The mean square radius and contact density of an electron screened by a frozen 1s cloud, for l = 0

One particle moves in the 3D continuum with H = −½∇² + V, where V = −9/r + (−1/r − 19/2) exp(−19r). Its lowest state with angular momentum l = 0 is ψ, with energy E₀. Enclose the mean square radius ⟨r²⟩ and the contact density 2π|ψ(0)|², using trial functions that are exp(−κr) times a polynomial of n terms. Bounds are rounded outwards. Widths are taken from the printed bounds; other table entries, intermediate steps and diagnostics use unrounded values.

The bound τ is rounded up, except where it multiplies another number. The table's energies E and the margin after “within” are rounded up too.

The cloud's potential is positive, so V ≥ −10/r, and the second l = 0 level is at least that Coulomb problem's, β = −25/2.

Take the radial trial function φ = g = exp(−10r). Averages over the density g²r² are [rᵏ exp(−μr)] = 4000(k + 2)!/(20 + μ)^(k + 3). Hφ = hg, with h = 1/r − 50 + (−1/r − 19/2) exp(−19r). So E = [h] ≈ 10 − 50 − 4000/1521 − 1.281208 ≈ −43.911, and [h²] ≈ 1931.27, which before rounding leaves the variance σ² ≈ 3.0876. By Temple and Eckart, φ's angle to ψ has tan θ ≤ τ = σ/(β − E) = 1.7571/31.411 ≈ 0.0560.

A small angle alone does not bound an unbounded A. But expanding ⟨ψ|A|φ⟩ about either state shows that their means differ by at most τ(Δ + Δ_ψ), where Δ and Δ_ψ are the standard deviations of A in φ and ψ. For A = r², φ has ⟨A⟩ = 3/100 = 0.03 and ⟨A²⟩ = 9/4000, so Δ = 0.03674. The gap limits ψ's spread: Aψ's excited part has the energy ½⟨A′²⟩, so Δ_ψ² ≤ ⟨A′²⟩/(2(β − E)) = 0.06367⟨r²⟩. The unknown X = ⟨r²⟩ then obeys X ≤ 0.03206 + 0.01412√X, so X ≤ 0.03469. From below, A ≥ 0 is enough (Weinhold): ⟨A⟩ ≥ ⟨ψ|A|φ⟩²/0.03000 ≥ (0.03000 − 0.05594×0.03674)²/(0.03000(1 + τ²)) ≈ 0.02594.

Schwinger's identity gives 2π|ψ(0)|² = ⟨V′⟩, so take A = V′ = 9/r² + (1/r² + 19/r + 361/2) exp(−19r), which lies between 0 and 10/r² ≤ 80T by Hardy's inequality. For l = 0, the kinetic energy T obeys T/2 − 10/r ≥ −100, so T ≤ 2(H + 100). The error δ = φ − ψ cos θ has ‖δ‖² ≤ τ²/(1 + τ²) = 0.00312 and, by Temple, ⟨δ|H − E₀|δ⟩ = E − E₀ ≤ σ²/(β − E) = 0.0983. So ⟨δ|T|δ⟩ ≤ 2(0.0983 + 0.00312×56.09) ≈ 0.547. In φ, ⟨A⟩ = 117266200/59319 ≈ 1977, and since √⟨A⟩ is a norm, cos θ √⟨A⟩ in ψ is within 6.62 of 44.46. That gives [1430, 2620] for 2π|ψ(0)|².

Each row takes the round κ with the least τ, in a range set by a numerical estimate of ⟨r⟩, with round coefficients up to n = 2 and Ritz vectors beyond, all evaluated in exact rationals. The times leave out the search:
n | κ | ms | E | σ | τ | ⟨r²⟩ in φ | in ψ | ⟨V′⟩ in φ | in ψ
1 | 10 | 0.5 | −43.9110 | 1.76 | 0.0560 | 0.03000 | [0.0259, 0.0347] | 1977 | [1430, 2620]
2 | 10 | 1 | −43.9396 | 1.34 | 0.0426 | 0.03074 | [0.0275, 0.0344] | 1928 | [1510, 2400]
3 | 11 | 3 | −43.9623 | 0.0522 | 0.00167 | 0.03249 | [0.03235, 0.03264] | 1873 | [1855, 1890]
4 | no smaller τ found | – | – | – | – | – | – | – | –
6 | 13 | 6 | −43.9623 | 0.0193 | 0.000614 | 0.03250 | [0.03245, 0.03256] | 1873 | [1866, 1880]
8 | 14 | 10 | −43.9623 | 0.00211 | 6.71×10⁻⁵ | 0.032505 | [0.032499, 0.032511] | 1872.8 | [1872.1, 1873.6]
12 | 15 | 18 | −43.9623 | 2.16×10⁻⁵ | 6.86×10⁻⁷ | 0.03250481 | [0.03250475, 0.03250488] | 1872.836 | [1872.828, 1872.843]

The last intervals are 0.00040% and 0.00080% of their middles wide. Finite differences (uncertified) give ⟨r²⟩ = 0.03250 and 2π|ψ(0)|² = 1873, and the rest of the spectrum from −10.5, so β keeps 94% of the gap. The worked φ's true tan θ is 0.033, against 0.056. For ⟨r²⟩, the true Δ_ψ is 0.0403, against the last row's bound of 0.0455. The worked φ's own value at the origin would give 2000, and its ⟨V′⟩ is 1977.